NH₃⁹⁺ as an irregular planar cluster: a lower bound from the local energy, built term by term

An electron moves around these fixed nuclei, with positions (x, y, z) in bohr:
  1: charge 7 at (0, 0, 0)
  2: charge 1 at (0.04, −0.54, 0)
  3: charge 1 at (0.46, −0.2, 0)
  4: charge 1 at (−0.34, −0.22, 0)
E is the ground-state energy. In atomic units, without the constant repulsion between the nuclei, H = −∇²/2 + V, where V is the sum over the nuclei of −(charge)/(distance from the nucleus). Write Δ for ∇².
A variational calculation with many Gaussians gives E ≈ −30.828 (computed). The task is to prove a lower bound without a basis set.

Terms that are alike share a coefficient, and are written as sums:
  Σ is over all the nuclei
  Σ_A is over nucleus 1
  Σ_B is over nucleus 2
  Σ_C is over nucleus 3
  Σ_D is over nucleus 4
  Σ_K is over the pair (1, 4), 0.40 apart
  Σ_L is over the pair (1, 3), 0.50 apart
  Σ_M is over the pair (2, 4), 0.50 apart
  Σ_N is over the pair (1, 2), 0.54 apart
  Σ_O is over the pair (2, 3), 0.54 apart
  Σ_U is over the triple (1, 2, 3)
Inside a sum, a, b and d are the electron's distances from the first, second and third nucleus. So |∇a| = 1 and Δa = 2/a, and c = ∇a·∇b is the cosine of the angle between the directions to the two nuclei. Also r² = x² + y² + z².

The local energy of φ = exp(−S) is
  W = Hφ/φ = V + ΔS/2 − |∇S|²/2.
For any state ψ, integration by parts gives ⟨ψ|H − W|ψ⟩ = ∫|∇ψ − ψ∇φ/φ|²/2 ≥ 0, so E ≥ inf W (Barta's inequality). Here S must be finite inside the region. It may have cusps, but no kink across a surface, which would add a delta function to W. W is concave in the coefficients of S, so optimizing them is a convex problem with one constraint for each configuration, and only a few constraints are active. Adding a multiple of f to S changes W at the rate Δf/2 − ∇S·∇f. It can raise the best bound by at most its coefficient times the sum of these rates, weighted by the active constraints' Lagrange multipliers. Limits are for ε → 0⁺. Where W diverges, the constraint is that its leading coefficient is not negative, and the rates are those of that coefficient. The rates use the printed coefficients. Multipliers and optimized values are only computed. The multipliers add up to 1, apart from those where W diverges, and negligible ones are left out. “Proved” means that W ≥ the bound was verified for all configurations by interval arithmetic on boxes, with 1/r as a coordinate far away, and with each pole bounded through its coefficient. Proved bounds are rounded down, and the gaps and their percentages come from the bounds and E as printed.

Start with S = α Σ_A(a) + β Σ_B(a) + γ Σ_C(a) + δ Σ_D(a), a product of orbitals on all the nuclei. W's poles at the nuclei must not be negative, so α ≥ 7, β ≥ 1, γ ≥ 1 and δ ≥ 1. But far away all the ∇a are parallel, so |∇S|² tends to at least 100, and the best bound is only −50. S needs each cusp only near its own nucleus.

Each new term comes from a scan of simple ones, with additive constants sized from the variational calculation. Every candidate in turn is added, with all the coefficients roughly optimized, and one is picked by how close its bound comes to the computed E, with a penalty for a long formula. The other candidates shown are sampled afterwards, favouring those that gain, but leaving out any that beat it or nearly tie. Pairs of the candidates shown are tried too, though some may be skipped. A pair is kept only if it looks clearly better than those tried that include the term picked and have no tiny coefficient. The search also tries dropping a term that it added earlier, or changing any additive constant in it. These tries are reported only when they are adopted.

Round 1. About 390 candidates are tried for a term ηf, including these:
  f = ln(10 Σ_A(exp(−4a)) + Σ_B(exp(−4a)) + Σ_C(exp(−4a)) + Σ_D(exp(−4a))).
  f = ln(Σ_A(exp(−15a)) + 0.7 Σ_B(exp(−15a)) + Σ_C(exp(−15a)) + Σ_D(exp(−15a))).
  f = Σ_L(a/(0.5 + b)), Δf = Σ_L(2/(a(0.5 + b)) − 2a/(b(0.5 + b)²) − 2c/(0.5 + b)² + 2a/(0.5 + b)³).
  f = Σ_U(ln(a² + b² + d²)).
  f = Σ_B(1/(0.01 + a²)), Δf = Σ_B(8a²/(0.01 + a²)³ − 6/(0.01 + a²)²).
With all the coefficients optimized again:
  f | best η | bound
  ln(10 Σ_A(exp(−4a)) + Σ_B(exp(−4a)) + Σ_C(exp(−4a)) + Σ_D(exp(−4a))) | −0.74 | −31.18
  ln(Σ_A(exp(−15a)) + 0.7 Σ_B(exp(−15a)) + Σ_C(exp(−15a)) + Σ_D(exp(−15a))) | −0.061 | −33.45
  Σ_L(a/(0.5 + b)) | −0.79 | −42.69
  Σ_U(ln(a² + b² + d²)) | no gain (meaning under about 1% of what is left to gain)
  Σ_B(1/(0.01 + a²)) | no gain
Keep ln(10 Σ_A(exp(−4a)) + Σ_B(exp(−4a)) + Σ_C(exp(−4a)) + Σ_D(exp(−4a))), so that S = α Σ_A(a) + β Σ_B(a) + γ Σ_C(a) + δ Σ_D(a) + η ln(10 Σ_A(exp(−4a)) + Σ_B(exp(−4a)) + Σ_C(exp(−4a)) + Σ_D(exp(−4a))).
With η = −0.74, δ = 0.07, γ = 0.04, β = 0.07 and α = 4.23, E ≥ −31.2 is proved, which leaves a gap of 0.37 to the computed E.
At the optimum, the active constraints are:
  (1) (−0.08, −0.16, 0.14), 0.23 from nucleus 1: multiplier 0.477
  (2) (0.044, 0.089, 0), 0.099 from nucleus 1: multiplier 0.46
  (3) (0.1, −0.12, 0.14), 0.21 from nucleus 1: multiplier 0.06
  (4) (−0.354, −0.233, 0), 0.019 from nucleus 4: multiplier 0.003

Round 2. About 380 candidates are tried for a term ζf, including these:
  f = Σ_U(ln(a² + b² + d²)).
  f = y/(0.03 + r²), Δf = 8r²y/(0.03 + r²)³ − 10y/(0.03 + r²)².
  f = Σ_N(a/(0.5 + b)), Δf = Σ_N(2/(a(0.5 + b)) − 2a/(b(0.5 + b)²) − 2c/(0.5 + b)² + 2a/(0.5 + b)³).
  f = Σ_L(ab/(0.05 + a + b)), Δf = Σ_L(2a/(b(0.05 + a + b)) + 2b/(a(0.05 + a + b)) + 2c/(0.05 + a + b) − 2a(2 + c)/(0.05 + a + b)² − 2b(2 + c)/(0.05 + a + b)² + 4ab(1 + c)/(0.05 + a + b)³).
  f = ln(Σ(1/(0.2 + a²))), for which, with m for the sum, ∇m = Σ((−2a/(0.2 + a²)²)∇a), Δm = Σ(8a²/(0.2 + a²)³ − 6/(0.2 + a²)²) and Δf = Δm/m − |∇m|²/m².
  f = ln(Σ(exp(−15a))), for which, with m for the sum, ∇m = Σ((−15 exp(−15a))∇a), Δm = Σ((225 − 30/a) exp(−15a)) and Δf = Δm/m − |∇m|²/m².
With all the coefficients optimized again:
  f | rates at (1), (2), (3), (4) | weighted sum | best ζ | bound
  Σ_U(ln(a² + b² + d²)) | 2.4, −8.1, 18, −13 | −1.5 | −0.0046 | −31.18
  y/(0.03 + r²) | 42, −310, 44, −5.4 | −120 | −0.0016 | −31.09
  Σ_N(a/(0.5 + b)) | −3.0, 2.2, −2.5, −4.6 | −0.58 | −0.34 | −31.07
  Σ_L(ab/(0.05 + a + b)) | −1.7, 0.88, −1.3, −2.8 | −0.49 | −0.12 | −31.15
  ln(Σ(1/(0.2 + a²))) | −2.2, 1.2, −1.6, −1.6 | −0.60 | −0.039 | −31.17
  ln(Σ(exp(−15a))) | 64, −41, 47, −680 | 12 | 0.0012 | −31.17
Keep Σ_N(a/(0.5 + b)), so that S = α Σ_A(a) + β Σ_B(a) + γ Σ_C(a) + δ Σ_D(a) + η ln(10 Σ_A(exp(−4a)) + Σ_B(exp(−4a)) + Σ_C(exp(−4a)) + Σ_D(exp(−4a))) + ζ Σ_N(a/(0.5 + b)).
With ζ = −0.34, η = −0.73, δ = 0.1, γ = 0.08, β = 0.026 and α = 4.54, E ≥ −31.08 is proved, which leaves a gap of 0.25.
At the optimum, the active constraints are:
  (1) (0.008, −0.026, 0.138), 0.14 from nucleus 1: multiplier 0.81
  (2) (0.01, 0.1, 0), 0.10 from nucleus 1: multiplier 0.12
  (3) (−0.42, −0.26, 0), 0.089 from nucleus 4: multiplier 0.06
  (4) (0.08, −1.05, 0), 0.51 from nucleus 2: multiplier 0.01

Round 3. About 380 candidates are tried for a term κf, including these:
  f = ln(Σ(1/(1 + a))), for which, with m for the sum, ∇m = Σ((−1/(1 + a)²)∇a), Δm = Σ(2/(1 + a)³ − 2/(a(1 + a)²)) and Δf = Δm/m − |∇m|²/m².
  f = Σ_O(ln(0.1 + (a − b)²)), Δf = Σ_O(4(a − b)/(a(0.1 + (a − b)²)) − 4(a − b)/(b(0.1 + (a − b)²)) + 4(1 − c)/(0.1 + (a − b)²) + 8(a − b)²(c − 1)/(0.1 + (a − b)²)²).
  f = Σ_K(a/(0.5 + b)), Δf = Σ_K(2/(a(0.5 + b)) − 2a/(b(0.5 + b)²) − 2c/(0.5 + b)² + 2a/(0.5 + b)³).
  f = Σ_N((a − b)⁴), Δf = Σ_N(8(a − b)³/a − 8(a − b)³/b + 24(1 − c)(a − b)²).
  f = Σ_O(ln(0.03 + (a − b)²)), Δf = Σ_O(4(a − b)/(a(0.03 + (a − b)²)) − 4(a − b)/(b(0.03 + (a − b)²)) + 4(1 − c)/(0.03 + (a − b)²) + 8(a − b)²(c − 1)/(0.03 + (a − b)²)²).
With all the coefficients optimized again:
  f | rates at (1), (2), (3), (4) | weighted sum | best κ | bound
  ln(Σ(1/(1 + a))) | 0.095, 1.1, 0.84, 3.5 | 0.29 | 0.39 | −30.992
  Σ_O(ln(0.1 + (a − b)²)) | 11, −1.3, −12, −0.15 | 8.0 | 0.0031 | −31.051
  Σ_K(a/(0.5 + b)) | −0.081, 2.4, −15, −1.7 | −0.69 | −0.11 | −31.008
  Σ_N((a − b)⁴) | 2.0, −5.2, 0.014, −0.64 | 0.99 | 0.016 | −31.061
  Σ_O(ln(0.03 + (a − b)²)) | 34, −10, −19, −0.71 | 25 | 0.00085 | −31.052
Keep ln(Σ(1/(1 + a))), so that S = α Σ_A(a) + β Σ_B(a) + γ Σ_C(a) + δ Σ_D(a) + η ln(10 Σ_A(exp(−4a)) + Σ_B(exp(−4a)) + Σ_C(exp(−4a)) + Σ_D(exp(−4a))) + ζ Σ_N(a/(0.5 + b)) + κ ln(Σ(1/(1 + a))).
With κ = 0.4, ζ = −0.24, η = −0.772, δ = 0.166, γ = 0.126, β = 0.082 and α = 4.41, E ≥ −30.997 is proved, which leaves a gap of 0.17.
At the optimum, the active constraints with the largest multipliers are:
  (1) (0.045, −0.132, 0.084), 0.16 from nucleus 1: multiplier 0.397
  (2) (0.03, 0.08, 0), 0.085 from nucleus 1: multiplier 0.3
  (3) (−0.26, 0.07, 0), 0.27 from nucleus 1: multiplier 0.26
  (4) (−0.39, −0.25, 0), 0.058 from nucleus 4: multiplier 0.02

Round 4. About 380 candidates are tried for a term νf, including these:
  f = ln(Σ(1/(0.3 + a))), for which, with m for the sum, ∇m = Σ((−1/(0.3 + a)²)∇a), Δm = Σ(2/(0.3 + a)³ − 2/(a(0.3 + a)²)) and Δf = Δm/m − |∇m|²/m².
  f = ln(Σ_A(exp(−4a)) + Σ_B(exp(−4a)) + 0.03 Σ_C(exp(−4a)) + Σ_D(exp(−4a))).
  f = Σ_K(ln(0.03 + (a − b)²)), Δf = Σ_K(4(a − b)/(a(0.03 + (a − b)²)) − 4(a − b)/(b(0.03 + (a − b)²)) + 4(1 − c)/(0.03 + (a − b)²) + 8(a − b)²(c − 1)/(0.03 + (a − b)²)²).
  f = Σ_N(ln(0.1 + (a − b)²)), Δf = Σ_N(4(a − b)/(a(0.1 + (a − b)²)) − 4(a − b)/(b(0.1 + (a − b)²)) + 4(1 − c)/(0.1 + (a − b)²) + 8(a − b)²(c − 1)/(0.1 + (a − b)²)²).
  f = y²/√(0.01 + r²), Δf = −7y²/((0.01 + r²)√(0.01 + r²)) + 3r²y²/((0.01 + r²)²√(0.01 + r²)) + 2/√(0.01 + r²).
  f = Σ_B(1/(0.1 + a²)), Δf = Σ_B(8a²/(0.1 + a²)³ − 6/(0.1 + a²)²).
  f = ln(Σ_A(exp(−8a)) + Σ_B(exp(−8a)) + Σ_C(exp(−8a)) + 0.03 Σ_D(exp(−8a))).
With all the coefficients optimized again:
  f | best ν | bound
  ln(Σ(1/(0.3 + a))) | 0.0077 | −30.989
  ln(Σ_A(exp(−4a)) + Σ_B(exp(−4a)) + 0.03 Σ_C(exp(−4a)) + Σ_D(exp(−4a))) | −0.012 | −30.988
  Σ_K(ln(0.03 + (a − b)²)) | 0.00051 | −30.989
  Σ_N(ln(0.1 + (a − b)²)) | 0.016 | −30.971
  y²/√(0.01 + r²) | −0.0011 | −30.990
  Σ_B(1/(0.1 + a²)) | no gain
  ln(Σ_A(exp(−8a)) + Σ_B(exp(−8a)) + Σ_C(exp(−8a)) + 0.03 Σ_D(exp(−8a))) | 0.012 | −30.960
Keep ln(Σ_A(exp(−8a)) + Σ_B(exp(−8a)) + Σ_C(exp(−8a)) + 0.03 Σ_D(exp(−8a))), so that S = α Σ_A(a) + β Σ_B(a) + γ Σ_C(a) + δ Σ_D(a) + η ln(10 Σ_A(exp(−4a)) + Σ_B(exp(−4a)) + Σ_C(exp(−4a)) + Σ_D(exp(−4a))) + ζ Σ_N(a/(0.5 + b)) + κ ln(Σ(1/(1 + a))) + ν ln(Σ_A(exp(−8a)) + Σ_B(exp(−8a)) + Σ_C(exp(−8a)) + 0.03 Σ_D(exp(−8a))).
With ν = 0.012, κ = 0.4, ζ = −0.24, η = −0.8, δ = 0.165, γ = 0.13, β = 0.075 and α = 4.395, E ≥ −30.963 is proved, which leaves a gap of 0.14.
At the optimum, the active constraints with the largest multipliers are:
  (1) (0.01, 0.07, 0), 0.071 from nucleus 1: multiplier 0.252
  (2) (−0.11, −0.07, 0.19), 0.23 from nucleus 1: multiplier 0.26
  (3) (0.02, −0.16, 0), 0.16 from nucleus 1: multiplier 0.23
  (4) (0.31, 0.04, 0), 0.28 from nucleus 3: multiplier 0.14

Round 5. About 370 candidates are tried for a term τf, including these:
  f = Σ_K(ln(a + b)), Δf = Σ_K(2/(a(a + b)) + 2/(b(a + b)) − 2(1 + c)/(a + b)²).
  f = Σ_N((a − b)⁴).
  f = Σ_L(ln(0.1 + (a − b)²)), Δf = Σ_L(4(a − b)/(a(0.1 + (a − b)²)) − 4(a − b)/(b(0.1 + (a − b)²)) + 4(1 − c)/(0.1 + (a − b)²) + 8(a − b)²(c − 1)/(0.1 + (a − b)²)²).
  f = x²/√(0.01 + r²), Δf = −7x²/((0.01 + r²)√(0.01 + r²)) + 3r²x²/((0.01 + r²)²√(0.01 + r²)) + 2/√(0.01 + r²).
  f = z²/(0.01 + r²), Δf = 2/(0.01 + r²) − 14z²/(0.01 + r²)² + 8r²z²/(0.01 + r²)³.
  f = Σ_M(1/(0.1 + ab)), Δf = Σ_M(−2a/(b(0.1 + ab)²) − 2b/(a(0.1 + ab)²) − 2c/(0.1 + ab)² + 2a²/(0.1 + ab)³ + 2b²/(0.1 + ab)³ + 4abc/(0.1 + ab)³).
With all the coefficients optimized again:
  f | best τ | bound
  Σ_K(ln(a + b)) | −0.012 | −30.949
  Σ_N((a − b)⁴) | −0.046 | −30.942
  Σ_L(ln(0.1 + (a − b)²)) | −0.0034 | −30.958
  x²/√(0.01 + r²) | no gain
  z²/(0.01 + r²) | no gain
  Σ_M(1/(0.1 + ab)) | no gain
Keep Σ_N((a − b)⁴), so that S = α Σ_A(a) + β Σ_B(a) + γ Σ_C(a) + δ Σ_D(a) + η ln(10 Σ_A(exp(−4a)) + Σ_B(exp(−4a)) + Σ_C(exp(−4a)) + Σ_D(exp(−4a))) + ζ Σ_N(a/(0.5 + b)) + κ ln(Σ(1/(1 + a))) + ν ln(Σ_A(exp(−8a)) + Σ_B(exp(−8a)) + Σ_C(exp(−8a)) + 0.03 Σ_D(exp(−8a))) + τ Σ_N((a − b)⁴).
With τ = −0.046, ν = 0.014, κ = 0.52, ζ = −0.13, η = −0.802, δ = 0.205, γ = 0.1661, β = 0.093 and α = 4.307, E ≥ −30.947 is proved, which leaves a gap of 0.12.
At the optimum, the active constraints are:
  (1) (−0.032, −0.052, 0.174), 0.18 from nucleus 1: multiplier 0.73
  (2) (0.02, 0.04, 0), 0.045 from nucleus 1: multiplier 0.12
  (3) (0.3, −0.01, 0), 0.25 from nucleus 3: multiplier 0.09
  (4) (0.2/ε, −0.9/ε, 0.2/ε), far away: multiplier 0.03
  (5) (−0.38, −0.25, 0), 0.050 from nucleus 4: multiplier 0.02
  (6) (−0.01, −0.26, 0), 0.26 from nucleus 1: multiplier 0.01

Round 6. About 370 candidates are tried for a term ξf, including these:
  f = Σ_M(ab/(a + b)), Δf = Σ_M(2a/(b(a + b)) + 2b/(a(a + b)) + 2c/(a + b) − 2a(2 + c)/(a + b)² − 2b(2 + c)/(a + b)² + 4ab(1 + c)/(a + b)³).
  f = Σ_L(b/(0.05 + a)), Δf = Σ_L(2/(b(0.05 + a)) − 2b/(a(0.05 + a)²) − 2c/(0.05 + a)² + 2b/(0.05 + a)³).
  f = 1/Σ(a), for which, with m for the sum, ∇m = Σ((1)∇a), Δm = Σ(2/a) and Δf = 2|∇m|²/m³ − Δm/m².
  f = ln(Σ_A(exp(−15a)) + 30 Σ_B(exp(−15a)) + Σ_C(exp(−15a)) + Σ_D(exp(−15a))).
  f = Σ_D(a²/(0.5 + a)), Δf = Σ_D(6/(0.5 + a) − 6a/(0.5 + a)² + 2a²/(0.5 + a)³).
  f = Σ_N((a − b)²), Δf = Σ_N(12 − 4a/b − 4b/a − 4c).
  f = Σ_K(ab/(a + b)), Δf = Σ_K(2a/(b(a + b)) + 2b/(a(a + b)) + 2c/(a + b) − 2a(2 + c)/(a + b)² − 2b(2 + c)/(a + b)² + 4ab(1 + c)/(a + b)³).
With all the coefficients optimized again:
  f | rates at (1), (2), (3), (4), (5), (6) | weighted sum | best ξ | bound
  Σ_M(ab/(a + b)) | 0.28, −2.4, −1.6, −3.9, 9.2, 2.3 | −0.14 | −0.038 | −30.939
  Σ_L(b/(0.05 + a)) | 47, −240, 42, 0, 9.5, 31 | 9.8 | no gain
  1/Σ(a) | 1.4, −0.99, 1.7, 0, 1.5, −5.8 | 1.0 | 0.041 | −30.921
  ln(Σ_A(exp(−15a)) + 30 Σ_B(exp(−15a)) + Σ_C(exp(−15a)) + Σ_D(exp(−15a))) | 48, −220, 19, 120, −180, −110 | 9.3 | 0.0011 | −30.937
  Σ_D(a²/(0.5 + a)) | 1.2, −2.7, −4.0, −7.9, 3.7, 2.0 | 0.049 | 0.028 | −30.941
  Σ_N((a − b)²) | 3.7, −21, 2.3, 0, 1.7, 4.6 | 0.47 | 0.047 | −30.924
  Σ_K(ab/(a + b)) | −1.46, 11.1, −2.31, −3.93, 9.04, −1.14 | 0.11 | no gain
Keep 1/Σ(a), so that S = α Σ_A(a) + β Σ_B(a) + γ Σ_C(a) + δ Σ_D(a) + η ln(10 Σ_A(exp(−4a)) + Σ_B(exp(−4a)) + Σ_C(exp(−4a)) + Σ_D(exp(−4a))) + ζ Σ_N(a/(0.5 + b)) + κ ln(Σ(1/(1 + a))) + ν ln(Σ_A(exp(−8a)) + Σ_B(exp(−8a)) + Σ_C(exp(−8a)) + 0.03 Σ_D(exp(−8a))) + τ Σ_N((a − b)⁴) + ξ/Σ(a).
With ξ = 0.04, τ = −0.054, ν = 0.015, κ = 0.45, ζ = −0.11, η = −0.795, δ = 0.203, γ = 0.166, β = 0.115 and α = 4.314, E ≥ −30.924 is proved, which leaves a gap of 0.096.

In all, S = 4.314 Σ_A(a) + 0.115 Σ_B(a) + 0.166 Σ_C(a) + 0.203 Σ_D(a) − 0.795 ln(10 Σ_A(exp(−4a)) + Σ_B(exp(−4a)) + Σ_C(exp(−4a)) + Σ_D(exp(−4a))) − 0.11 Σ_N(a/(0.5 + b)) + 0.45 ln(Σ(1/(1 + a))) + 0.015 ln(Σ_A(exp(−8a)) + Σ_B(exp(−8a)) + Σ_C(exp(−8a)) + 0.03 Σ_D(exp(−8a))) − 0.054 Σ_N((a − b)⁴) + 0.04/Σ(a)
gives E ≥ −30.924. The gap is 0.31% of the binding energy, −E.